A particle in a nonomino

· · A ·
B · C ·
D E F G
H I · ·

A to I are unit squares. Bound the lowest eigenvalue λ of the continuum −∇² in the lettered region, with ψ = 0 on its walls. Which shared edges matter most to the lower bound?

Bounds are rounded outwards (lower ones down, upper ones up). Gaps, losses and percentages come from the printed bounds.

Enlarging the region lowers λ, so the enclosing 4×4 box gives λ ≥ π²(1/16 + 1/16) ≥ 1.233. Rounding it into a disc of the same area 9 also lowers it (Faber–Krahn), so λ ≥ 2.4048²π/9 ≥ 2.018. Along a wall-to-wall chord of length ℓ, the kinetic energy is at least π²/ℓ² per unit probability. Summed over the axis-parallel chords through a point, 1/ℓ² is 1/16 + 1/9 = 25/144 in D and F; 1/16 + 1/4 = 5/16 in E; 1/9 + 1/4 = 13/36 in H; 1/4 + 1/4 = 1/2 in I; 1/16 + 1 = 17/16 in G; 1/9 + 1 = 10/9 in A, B and C. So λ ≥ 25π²/144 ≥ 1.713.

The inscribed 2×2 rectangle DEHI gives λ ≤ π²/2 ≤ 4.935. A better trial state mixes the normalized ground states of three rectangles, each extended by zero: u₁ on DEHI (2×2, level 4.935), u₂ on DEFG (4×1, level 10.49) and u₃ on BDH (1×3, level 10.97). Where they overlap, (∫uᵢuⱼ, ∫∇uᵢ·∇uⱼ) is (0.360, 1.12) for u₁u₂; (0.486, 1.74) for u₁u₃; (0.171, 0.295) for u₂u₃. These are rounded to the safe side, and ψ = 10u₁ + u₂ + u₃ has ∫ψ² ≥ 119.262 and ∫|∇ψ|² ≤ 572.75, so λ ≤ 4.803.

Hersch's method gives each shared edge its own number p, and adds p∫ψ² over that edge to the energy on one side and −p∫ψ² on the other, which changes nothing in total. Each square then separates into intervals with these Robin coefficients at their ends (∞ at walls), and λ is at least the lowest square's level. The table gives each interval's two coefficients and its ground state, with rounded constants and coordinates measured within the square, and adds up the exact levels, each rounded down.

square | x ends: ground state | y ends: ground state | level ≥
A | (∞, ∞): sin(πx) | (−2.4, ∞): sinh(2.36(1−y)) | 9.86 − 5.56 = 4.30
B | (∞, ∞): sin(πx) | (−2.4, ∞): sinh(2.36(1−y)) | 9.86 − 5.56 = 4.30
C | (∞, ∞): sin(πx) | (−2.4, 2.4): exp(−2.4y) | 9.86 − 5.76 = 4.10
D | (∞, 0.2): sin(1.69x) | (0.1, 2.4): sin(1.19(1−y) + 0.46) | 2.85 + 1.42 = 4.27
E | (−0.2, 1.2): sin(0.751(1−x) + 0.56) | (0.6, ∞): sin(1.88(1−y)) | 0.56 + 3.53 = 4.09
F | (−1.2, 2.4): sinh(1.11(1−x) + 0.50) | (∞, 2.4): sin(2.36y) | −1.23 + 5.58 = 4.35
G | (−2.4, ∞): sinh(2.36(1−x)) | (∞, ∞): sin(πy) | −5.56 + 9.86 = 4.30
H | (∞, −0.3): sin(1.35x) | (∞, −0.1): sin(1.50y) | 1.82 + 2.26 = 4.08
I | (0.3, ∞): sin(1.74(1−x)) | (∞, −0.6): sin(1.05y) | 3.03 + 1.10 = 4.13

Hence λ ≥ 4.08, set by H. Subdividing tightens this. Each row below uses the optimal p on its grid for the lower bound, and Rayleigh–Ritz with piecewise biquadratic functions for the upper one. Graded parts grow as 1:3:5:… from both ends.

parts per side | numbers p | functions | lower | upper | gap/upper | time
1 | 9 | 19 | 4.16 | 4.56 | 8.8% | 9 ms
2 equal | 54 | 109 | 4.29 | 4.50 | 4.7% | 20 ms
4 equal | 252 | 505 | 4.387 | 4.476 | 2.0% | 40 ms
8 equal | 1080 | 2161 | 4.430 | 4.470 | 0.89% | 90 ms
8 graded | 1080 | 2161 | 4.447 | 4.466 | 0.43% | 80 ms
16 graded | 4464 | 8929 | 4.4598 | 4.4653 | 0.12% | 0.5 s

The certificate's 4.08 closes 84% of the gap between Faber–Krahn's 2.018 and the upper bound 4.4653.

The undivided squares give 4.166 with optimal p. Here one edge at a time is held at p = 0, a plain Neumann cut, and the others are re-optimized.

edge | size of its best p | λ ≥ | loss
B–D | 2.43 | 3.754 | 0.412
C–F | 2.39 | 3.829 | 0.337
E–F | 1.27 | 3.846 | 0.320
E–I | 0.56 | 3.880 | 0.286
F–G | 2.43 | 4.124 | 0.042
H–I | 0.26 | 4.128 | 0.038
D–E | 0.13 | 4.149 | 0.017
D–H | 0.10 | 4.160 | 0.006
A–C | 2.43 | 4.164 | 0.002